Handy–Bessis bounds for the potential 2x⁶ on x > 0

A particle is held in x > 0 by a hard wall, where ψ = 0. It has H = p² + V, with V = 2x⁶ and ħ = 2m = 1. Bound the lowest level, E₀.

Bounds are rounded outwards (lower ones down, upper ones up). Widths come from the printed numbers.

The lowest state has no node, so μₜ = ∫xᵗψ dx are the moments of a positive measure. For a test function h, (H − E)h = R with
  R = −h″ + (2x⁶ − E)h.
At E = E₀, ∫Rψ dx = −σh(0), where σ = |ψ′| at x = 0. Taking h = xᵗ gives
  2μₜ₊₆ − Eμₜ − t(t − 1)μₜ₋₂ + σδₜ₀ = 0
With μ₀ = 1, in terms of E, μ₁, μ₂, μ₃ and μ₆,
  σ = E − 2μ₆
  μ₇ = 0.5Eμ₁
  μ₈ = 1 + 0.5Eμ₂
  μ₉ = 3μ₁ + 0.5Eμ₃

Their Hankel matrix must be positive, also when weighted by x. For instance,
  μ₅μ₇ − μ₆² = 0.5Eμ₁μ₅ − μ₆² ≥ 0
  μ₆μ₈ − μ₇² = μ₆ − 0.25E²μ₁² + 0.5Eμ₂μ₆ ≥ 0
Where that fails, some h has R > 0 and is not negative at a wall, which the integral above forbids at E₀. At E = 4.2,
  h = x⁴ − 2x³ − 1.4x² + 3.45x + 0.02
  h″ = 12x² − 12x − 2.8
  R = 2x¹⁰ − 4x⁹ − 2.8x⁸ + 6.9x⁷ + 0.04x⁶ − 4.2x⁴ + 8.4x³ − 6.12x² − 2.49x + 2.716
R is positive for x > 0, with minimum 0.053 at x ≈ 0.803. As h > 0 too, the local energy E + R/h exceeds E, and E₀ > 4.2 (Barta).
At E = 5.4,
  h = x⁶ − 4x⁵ + 3.4x⁴ + 2.4x³ − 0.3x² − 3.916x + 0.002
  h″ = 30x⁴ − 80x³ + 40.8x² + 14.4x − 0.6
  R = 2x¹² − 8x¹¹ + 6.8x¹⁰ + 4.8x⁹ − 0.6x⁸ − 7.832x⁷ − 5.396x⁶ + 21.6x⁵ − 48.36x⁴ + 67.04x³ − 39.18x² + 6.7464x + 0.5892
R is positive for x > 0, with minimum 0.0083 at x ≈ 0.591. Here h(0) = 0.002, and h changes sign at x ≈ 5.11×10⁻⁴ and 1.69. Kept only where h < 0, so that hR < 0, the test function is a trial state of energy below E, so E₀ < 5.4.
The table has the best bounds found as more moments are used, each with an exactly checked h. Diagonalization guides the search for E. The interval's width is relative to the first excitation energy, E₁ − E₀ ≈ 12.6.

moments up to | matrix size | E₀ | width | seconds
x⁶ | 4 | ≥ −0.1 | — | 0.02
x⁸ | 5 | ≥ −0.1 | — | 0.03
x¹⁰ | 6 | ≥ 4.5 | — | 0.03
x¹² | 7 | [4.5, 5.35] | 0.067 | 0.03
x¹⁴ | 8 | [5.09, 5.32] | 0.018 | 0.04
x¹⁶ | 9 | [5.131, 5.180] | 0.0039 | 0.05
x²⁰ | 11 | [5.1585, 5.1611] | 2.1×10⁻⁴ | 0.08
x²⁴ | 13 | [5.159459, 5.15960] | 1.1×10⁻⁵ | 0.1
x²⁸ | 15 | [5.1594914, 5.1594975] | 4.8×10⁻⁷ | 0.1
x³² | 17 | [5.1594923, 5.1594927] | 3.2×10⁻⁸ | 0.2

With moments up to x¹²: without the matrix weighted by x, only E₀ ≥ 1.1 is found. Any positive factor may multiply both the measure and the test function, which changes the recursion. With moments up to x¹², and factors scaled to the diagonalized state's size:

factor | E₀ | width
exp(−x) | [4.81, 5.9] | 0.087
exp(−2x) | [4.89, 6.6] | 0.14
exp(−5x) | [4.1, 6.1] | 0.16
exp(−0.5x²) | [4.99, 5.61] | 0.049
exp(−x²) | [5.00, 5.53] | 0.042
exp(−3x²) | [4.77, 6.6] | 0.15

With the factor exp(−x²),
  R = −h″ + 4xh′ + (2x⁶ − 4x² + 2 − E)h
  2μₜ₊₆ − 4μₜ₊₂ + [2(2t + 1) − E]μₜ − t(t − 1)μₜ₋₂ + σδₜ₀ = 0
At E = 4.94,
  h = x⁶ − 3.4x⁵ + 3x⁴ − 0.7x³ − 0.05x² + 2.2x + 0.002
  h′ = 6x⁵ − 17x⁴ + 12x³ − 2.1x² − 0.1x + 2.2
  h″ = 30x⁴ − 68x³ + 36x² − 4.2x − 0.1
  R = 2x¹² − 6.8x¹¹ + 6x¹⁰ − 1.4x⁹ − 4.1x⁸ + 18x⁷ + 9.064x⁶ − 55.204x⁵ + 9.38x⁴ + 52.858x³ − 36.261x² + 6.532x + 0.09412
R is positive for x > 0, with minimum 0.0090 at x ≈ 0.448. Also h > 0, so E₀ > 4.94.
At E = 5.24,
  h = x⁸ − 6.3x⁷ + 14x⁶ − 13.6x⁵ + 7.3x⁴ − 2.1x³ − 0.17x² − 4.22x + 0.002
  h′ = 8x⁷ − 44.1x⁶ + 84x⁵ − 68x⁴ + 29.2x³ − 6.3x² − 0.34x − 4.22
  h″ = 56x⁶ − 264.6x⁵ + 420x⁴ − 272x³ + 87.6x² − 12.6x − 0.34
  R = 2x¹⁴ − 12.6x¹³ + 28x¹² − 27.2x¹¹ + 10.6x¹⁰ + 21x⁹ − 27.58x⁸ − 110.028x⁷ + 205.444x⁶ + 45.064x⁵ − 326.172x⁴ + 270.484x³ − 88.4172x² + 9.3928x + 0.33352
R is positive for x > 0, with minimum 0.0063 at x ≈ 0.777. Here h(0) = 0.002, and h changes sign at x ≈ 4.74×10⁻⁴ and 1.81, so E₀ < 5.24.

moments up to | E₀ with this factor | width | seconds
x⁶ | ≥ −0.2 | — | 0.03
x⁸ | ≥ 1.9 | — | 0.1
x¹⁰ | [3.8, 5.57] | 0.14 | 0.04
x¹² | [5.00, 5.53] | 0.042 | 0.03
x¹⁴ | [5.121, 5.22] | 0.0079 | 0.05
x¹⁶ | [5.142, 5.166] | 0.0019 | 0.06
x²⁰ | [5.1587, 5.15970] | 7.9×10⁻⁵ | 0.07
x²⁴ | [5.159478, 5.159516] | 3.0×10⁻⁶ | 0.1
x²⁸ | [5.1594922, 5.1594939] | 1.3×10⁻⁷ | 0.2

Together, these bounds put E₀ in [5.1594923, 5.1594927].